Delsarte–Yudin and Cohn–Woo three-point bounds for 20 axes on ℝP³ with the inverse-cube repulsion 1/r³

N = 20 undirected axes in ℝ⁴ act as classical particles. Two at an angle θ have the distance r = sin θ. (As unit quaternions they are orientations of a rigid body, and θ is half the rotation angle.) The energy E sums 1/r³ over all 190 pairs, and E₀ is its minimum.

Bounds are rounded outwards (lower ones down, upper ones up). The percentages that pairs and triples leave or close come from the printed bounds.

With t = cos²θ, a pair has f(t) = 1/(1 − t)^(3/2). The zonal polynomials of ℝP³ are P₁ = (4t − 1)/3, P₂ = (16t² − 12t + 1)/5, P₃ = (64t³ − 80t² + 24t − 1)/7, P₄ = (256t⁴ − 448t³ + 240t² − 40t + 1)/9, … By the addition theorem, each structure factor S_k = 1 + (1/10) Σ_pairs P_k(t) is a sum of squares. For h = Σ c_k P_k,
E = 200 c₀ − 10 h(1) + Σ_pairs (f − h) + 10 Σ_(k≥1) c_k S_k,
so E₀ ≥ 200 c₀ − 10 h(1) if h ≤ f and c₁, c₂, … ≥ 0.

Where should h touch f? The uniform moments are ⟨t^j⟩ = 1/4, 1/8, 5/64, … If S₁ to S_m vanished, a particle's 19 partners would have Σ t^j = 20⟨t^j⟩ − 1 = 4, 3/2, 9/16, … up to j = m. Rule m, the Gauss or Radau quadrature for these sums, puts w partners at each root t of a polynomial. As f's derivatives are nonnegative, its Hermite interpolant there is an h ≤ f. Each has c_k ≥ 0, and proves E₀ ≥ 10 Σ w f. The last column is the rule's own 1 + Σ w P_(m+1)(t), which no real configuration can make negative. All entries are calculated from the unrounded t and w.
m | polynomial | t (w) | f(t) | lower bound | S_(m+1)
1 | 19t − 4 | 4/19 (19) | 1.426 | 270.8 | −2.1
2 | t(8t − 3) | 0 (8.33), 3/8 (10.67) | 1.000, 2.024 | 299.21 | 0
The rule for m = 3 is the same. Rule 2 has S₄ = 3.3, S₅ = −0.45, S₆ = 0.96, S₇ = 1.3, S₈ = 1.7. Imposing S_k ≥ 0 up to k = 14 gives 299.89.

For an explicit h of degree 2, round the nodes to 0, 0.4, 0.4 (doubled where h is tangent). Calculated unrounded and shown to 4 decimals, f's divided differences are
order 0: 1, 2.1517, 2.1517
order 1: 2.8791, 5.3791
order 2: 6.25
h = 1 + 2.8791t + 6.25t(t − 0.4)
= 1 + 0.3791t + 6.25t²
= 1.876 + 3.8 P₁ + 1.9531 P₂.
Here f − h = t(t − 0.4)² f⁽³⁾(ξ)/6 ≥ 0, h(1) = 7.6291 and E₀ ≥ 298.9.

Could real particles follow rule 2? Call its shells A, B. The polynomials ℓ_a = Σ ℓ_ak P_k that are 1 on shell a and 0 on the others are 0.3333 − 2 P₁, 0.6667 + 2 P₁. Sums of their products would be uniform averages, so a pair in shell c, at t, would carry 20 Σ ℓ_ak ℓ_bk P_k(t)/n_k − ℓ_a(1)δ_bc − ℓ_b(1)δ_ac triangles with the other sides a and b, where n_k = 1, 9 counts harmonics. The table uses the unrounded t and ℓ.
ab on c | Gram determinant (best signs) | count
AA on A | 1 | 2.593
AB on A | 0.625 | 4.741
BB on A | 0.25 | 5.926
AA on B | 0.625 | 3.704
AB on B | 0.25 | 4.63
BB on B | 0.334 | 5.037
The counts aren't all integers.

For three distinct particles x, y, z let u = x·y, v = x·z, p = y·z − uv and q = (1 − u²)(1 − v²). The zonal polynomials of the azimuths about x become Q₀ = 1, Q₁ = p, Q₂ = (3p² − q)/2, Q₃ = (5p³ − 3pq)/2, Q₄ = (35p⁴ − 30p²q + 3q²)/8, Q₅ = (63p⁵ − 70p³q + 15pq²)/8, … Averaged over triples, for i, j of the parity of k, M_k[i, j] = 18⟨u^i v^j Q_k⟩ + ⟨u^(i+j) (1 − u²)^k⟩ is positive semidefinite, by the same addition theorem, and the Gram determinant requires q ≥ p². A semidefinite program adds this up to total degree D, and interval arithmetic verifies its bound.
D | moments | nearest shells t (w) with w > 0.06, uncertified | lower bound | seconds
8 | 14 | 0.01 (8.7), 0.38 (10.3) | no gain | 0.3
12 | 33 | 0.01 (8.7), 0.38 (10.3) | no gain | 0.5
16 | 63 | 0 (3), 0.02 (6), 0.39 (9.9), 0.45 (0.1) | 300.41 | 0.9
20 | 107 | 0.0002 (4.4), 0.03 (4.2), 0.09 (0.6), 0.36 (0.7), 0.39 (9.1) | 300.61 | 4.5
24 | 168 | 0.001 (4.7), 0.02 (3), 0.07 (1.5), 0.32 (0.3), 0.39 (9.5) | 300.65 | 40

The best of 1000 numerical descents has, numerically, 2 kinds of site (16 + 4). Its pairs lie at t = 0 (×38), 0.010 (×32), 0.015 (×8), 0.126 (×8), 0.240 (×16), 0.271 (×8), 0.322 (×16), 0.420 (×16), 0.427 (×32), 0.438 (×16), where f = 1.000, 1.015, 1.023, 1.224, 1.508, 1.608, 1.793, 2.262, 2.308, 2.374 (at the unrounded t). Its verified energy gives 300.65 ≤ E₀ ≤ 302.15. Pairs alone leave 0.75% of the upper bound. Triples close 0% of that at D = 8, 0% at D = 12, 23.0% at D = 16, 31.9% at D = 20 and 33.6% at D = 24, leaving 0.50%.

At D = 16 the gain over pairs (uncertified) falls to 79% without q ≥ p², 68% without M₁, 93% without M₂, 90% without M₃ and 33% without M₄. It stays above 95% without any one of M₀ and M₅. These tests don't cover the other constraints. At D = 24, S₁ to S₆ are 0, 0, 0.19, 2.8, 0.29, 0.39 in the relaxed optimum (where 0 means under 10⁻⁴) and 0, 0.011, 0.26, 2.7, 0.17, 0.90 in the trial. No pair's slack can exceed the gap, so interval bounds on it show that a ground state has every r ≥ 0.28.